Band minimum with Rashba spin–orbit coupling and a Zeeman term, in a hexagonal lattice with plane group p3m1

A spin-½ particle in the infinite plane has H = p² + 0.8 p₁σy − 0.8 p₂σx + 0.1 σz + V, where p₁ and p₂ are the components of −i∇ along ∇x and across it (on the side of ∇y), and

V = −0.1 C₁ − 0.1 C₂ + 0.05 C₃
C₁ = cos x + cos y + cos(x − y)
C₂ = sin x − sin y − sin(x − y)
C₃ = cos(2x − y) + cos(x − 2y) + cos(x + y)

The coordinates are the phases bᵢ·r of the cell's reciprocal basis, so ∇² = ∂x² + ∂x∂y + ∂y², with energies in units of ħ²b₁²/2m. Reciprocal vectors G = (h, j) have integer entries, and |G|² = h² + hj + j². Bound its least energy E₁ over all Bloch vectors.

Bounds are rounded outwards (lower ones down, upper ones up), and squared distances are rounded up. Percentages come from the printed numbers.

Term by term V ≥ −(0.1×3 + 0.1×3 + 0.05×3) = −0.75, and subdividing the cell proves V ≥ v = −0.204. First bound E₀, the least energy of p² + V, whose eigenfunction is positive and so fully symmetric.

function | t = p² | mean square
f₁ = 1 | 0 | 1
f₂ = cos x + cos y + cos(x − y) | 1 | 3/2
f₃ = sin x − sin y − sin(x − y) | 1 | 3/2
f₄ = cos(2x − y) + cos(x − 2y) + cos(x + y) | 3 | 3/2
f₅ = cos 2x + cos 2y + cos(2x − 2y) | 4 | 3/2
f₆ = sin 2x − sin 2y − sin(2x − 2y) | 4 | 3/2
f₇ = cos(3x − 2y) + cos(3x − y) + cos(2x − 3y) + cos(2x + y) + cos(x − 3y) + cos(x + 2y) | 7 | 3

C₁f₁ = f₂
C₂f₁ = f₃
C₃f₁ = f₄
Vf₁ = −0.1 f₂ − 0.1 f₃ + 0.05 f₄
C₁f₂ = (3/2) f₁ + f₂ + f₄ + (1/2) f₅
C₂f₂ = −f₃ + (1/2) f₆
C₃f₂ = f₂ + f₅ + (1/2) f₇
Vf₂ = −0.15 f₁ − 0.05 f₂ + 0.1 f₃ − 0.1 f₄ − 0.05 f₆ + 0.025 f₇

Orthogonal to f₁ and f₂, p² + V ≥ t + v ≥ 1 − 0.204 = 0.796. So E = −0.032 is a lower bound if the Schur complement of p² + V − E on f₁ and f₂ is nonnegative. Each other function lowers that by at most the product of its couplings over t + v − E, which leaves [[a, b], [b, c]], with
a = 0.032 − 0.015/0.828 − 0.00375/2.828 ≥ 0.0125
c = 1.473 − 0.015/0.828 − 0.015/2.828 − 0.00375/3.828 − 0.001875/6.828 ≥ 1.4483
|b| = |−0.15 + 0.015/0.828 + 0.0075/2.828| ≤ 0.1293
As a > 0 and ac ≥ b², E₀ ≥ −0.032. From above, f₁ + u f₂ has energy (−0.3 u + 1.425 u²)/(1 + 1.5 u²), and u = 0.1 gives E₀ ≤ −0.015. More functions give −0.0264 ≤ E₀ ≤ −0.0263.

Without V the least energy is min [p² − √(0.64 p² + 0.01)] = −0.175625, so E₁ ≥ −0.380. Multiplying the minimizing spinor plane wave by that eigenfunction gives E₁ ≤ E₀ − 0.175625 ≤ −0.201. Completing squares, H = (p₁ + 0.4σy)² + (p₂ − 0.4σx)² − 0.32 + 0.1σz + V. A gauge field, even a matrix one, can't bring the kinetic energy below that of the spinor's modulus, so this diamagnetic inequality gives E₁ ≥ E₀ − 0.32 − 0.1 ≥ −0.447. Or give a share s of p² to the spin terms and the rest to V, and add the two parts' least energies. These rows include the best of s = 0.1, 0.2, …, 0.9:

s | spin part ≥ | lattice part ≥ | E₁ ≥
0.6 | −0.277 | −0.053 | −0.330
0.8 | −0.213 | −0.080 | −0.293

V's symmetries, with the spin turned to match and time reversed for each reflection, leave 1/6 of the zone, a triangle with corners Γ = (0, 0), K′ = (2/3, −1/3) and K = (1/3, 1/3). Keep 74 spinor waves, and use H ≥ p² − 0.8 |p| − 0.304 on the rest, with |p| ≥ |G| − max |k|, in a Schur complement at energy 0.4, to get a lower matrix. Cut the domain into cells, and let μ be the lower matrix's least eigenvalue at k, which is at most the lowest band there. For any point c, μ − |k − c|² is concave in k, so its least value at the corners bounds the whole cell. With rounded entries, eight triangles give E₁ ≥ −0.235:

corners | μ there | c | squared distance to c | least difference
Γ, (1/3, −1/6), (1/6, 1/6) | −0.147, −0.209, −0.207 | (0.25, 0) | 0.063, 0.021, 0.021 | −0.230
(1/6, 1/6), (1/3, −1/6), (1/3, 1/12) | −0.207, −0.209, −0.215 | (0.28, 0) | 0.022, 0.022, 0.015 | −0.231
(1/6, 1/6), (1/3, 1/12), K | −0.207, −0.215, −0.210 | (0.28, 0.22) | 0.022, 0.015, 0.022 | −0.232
(1/3, −1/6), (1/2, −1/4), (1/2, 0) | −0.209, −0.223, −0.212 | (0.47, −0.13) | 0.026, 0.012, 0.022 | −0.235
(1/3, −1/6), (1/2, 0), (1/3, 1/12) | −0.209, −0.212, −0.215 | (0.4, −0.07) | 0.021, 0.022, 0.018 | −0.234
(1/3, 1/12), (1/2, 0), K | −0.215, −0.212, −0.210 | (0.4, 0.16) | 0.016, 0.020, 0.023 | −0.233
(1/2, −1/4), (7/12, −1/6), (1/2, 0) | −0.223, −0.221, −0.212 | (0.5, −0.15) | 0.010, 0.006, 0.023 | −0.235
(1/2, −1/4), K′, (7/12, −1/6) | −0.223, −0.224, −0.221 | (0.59, −0.26) | 0.008, 0.006, 0.009 | −0.231

Ritz's value at K′ gives E₁ ≤ −0.223688. The slack is the distance to the best upper bound, as a share of E₀ − E₁ ≈ 0.197. Now bisect the worst cell repeatedly, each half keeping its parent's bound if that is better. Here the corner values and distances aren't rounded.

method | E₁ ≥ | slack | time
diamagnetic | −0.447 | 113% | –
sharing, s = 0.8 | −0.293 | 35% | –
one triangle | −0.310 | 44% | 6 ms
eight triangles | −0.234 | 5.2% | 52 ms
30 triangles | −0.2252 | 0.77% | 0.2 s
120 triangles | −0.223690 | 0.0010% | 0.99 s

So −0.223690 ≤ E₁ ≤ −0.223688. At Γ the band is at least −0.147, so the minimum isn't there. The spin terms gain between 1.12 and 1.13 times what they do without V. At other couplings:

spin–orbit terms times | E₀ − E₁ | without V | a near-best k
0.5 | [0.103, 0.104] | 0.100 | (0, 0)
1 | [0.197, 0.198] | 0.176 | (0.67, −0.33)
1.5 | [0.425, 0.426] | 0.367 | (0.67, −0.33)